Glauber dynamics of a lattice gas on the two-leg ladder

Every site of the two-leg ladder (each site has 2 leg bonds and 1 rung bond) has a particle (●) or none (○). A configuration's weight has a factor 3/2 per leg bond with both ends occupied, 0 per rung bond with both ends occupied and 1/3 per particle. At rate 1 each site is redrawn given the rest. Bound the generator's least nonzero decay rate Δ, for all large periodic systems whose length is a multiple of 6 cells.

All bounds and ranges are rounded outwards (lower limits down, upper ones up). The percentage width comes from the printed bounds.

Dobrushin's bound. A one-site difference between two coupled copies heals at rate 1. It spreads to a neighbour no faster than its influence, the total variation by which it changes that neighbour's law. So Δ ≥ 1 − Σ influence. Throughout, outside neighbours are treated as independent, even if shared or adjacent, which only adds cases. A site's law, as one neighbour (the partner) changes, with one row for each value of its odds:
other neighbours | odds ●:○ without the partner | P(●) if the partner is ●, ○ | influence
leg bond:
leg ●, rung ● | 0:1 | 0, 0 | 0
leg ●, rung ○ | 1:2 | 3/7, 1/3 | 2/21
leg ○, rung ○ | 1:3 | 1/3, 1/4 | 1/12
rung bond:
leg ●● | 3:4 | 0, 3/7 | 3/7
leg ●○ | 1:2 | 0, 1/3 | 1/3
leg ○○ | 1:3 | 0, 1/4 | 1/4
Here 1 − (2·2/21 + 1·3/7) gives Δ ≥ 8/21.

Pairs. Minus the generator is a sum H of projectors hₓ = 1 − (conditional average over site x), which commute unless adjacent, so H² ≥ H + Σ{h,h′} over bonds. Also {h,h′} ≥ −c(h + h′), with c the two sites' maximal correlation given the rest. The largest distinct values:
bond | their odds without each other | joint weights | c²
leg | 1:2, 1:2 | [[3,4], [4,8]] | 8²/(7·12·7·12) = 4/441
rung | 3:4, 3:4 | [[0,3], [3,4]] | 9²/(3·7·3·7) = 9/49
So the largest c on each bond equals the largest influence, and this gains nothing on Dobrushin.

The coefficient of h may depend on the other sites, which h leaves alone. An exact check shows {h,h′} + ah + a′h′ ≥ 0 with these a, listed by the site's odds without its partner, for partner ●, ○ (a dash where h vanishes):
leg bond: 1:2 → 0.04, 0.15; 1:3 → 0.02, 0.12
rung bond: 3:4 → –, 0.43; 1:2 → –, 0.34; 1:3 → –, 0.26
Over its bonds, a site's a add up to 2·0.04 + 0.43 = 0.51 amid leg ●●, rung ○; 0.15 + 0.02 + 0.34 = 0.51 amid leg ●○, rung ○; 2·0.12 + 0.26 = 0.5 amid leg ○○, rung ○. The largest possible sum is 0.51, so Δ ≥ 0.49.

Clusters. A semidefinite program shares the products in H² among the bonds and the connected sets of k sites, so that each set's Σb{h,h′} + Σah is ≥ 0 for every boundary. Then Δ ≥ 1 − Σa, summed over the sets that contain a site.
k | shapes | boundary cases | Δ ≥ (each a constant) | Δ ≥ (each a depends on the neighbours) | unknowns in the latter | seconds
2 | 2 | 11 | 0.380 | 0.510 | 7 | 0.02
3 | 2 | 40 | 0.443 | 0.551 | 30 | 0.06
4 | 5 | 113 | 0.498 | 0.5708 | 73 | 0.3
5 | 6 | 316 | 0.531 | 0.5731 | 158 | 3
Without the positive products of non-neighbours, k = 5 gives 0.5707.

Upper bound. Δ ≤ ⟨H²⟩/⟨H⟩ for any test function. Take Σεₓuₓ, with u = 1, 0 on ●, ○ and ε changing sign across rung bonds only. With dₓ = hₓuₓ, the ratio is 1 + 2Σ_bonds Re(ε*ε′)⟨dd′⟩/Σ_sites |ε|²⟨d²⟩. Each average lies between its extremes over all boundary conditions of a surrounding patch:
patch | ⟨d²⟩ | ⟨dd′⟩ leg | ⟨dd′⟩ rung | Δ ≤
6 sites (0.02 s) | 0.153 to 0.163 | −0.0119 to −0.0084 | 0.0442 to 0.0459 | 0.626
10 sites (0.02 s) | 0.157 to 0.158 | −0.011 to −0.0106 | 0.04463 to 0.04473 | 0.584
14 sites (0.04 s) | 0.15742 to 0.15751 | −0.01089 to −0.01084 | 0.044653 to 0.044659 | 0.5789
20 sites (0.9 s) | 0.157463 to 0.157469 | −0.010872 to −0.01087 | 0.044655 to 0.044656 | 0.5784
Per cell, the last is 1 + (−4·0.01087 − 2·0.044655)/(2·0.157469). So 0.5731 ≤ Δ ≤ 0.5784, a width of 0.92% of the upper bound.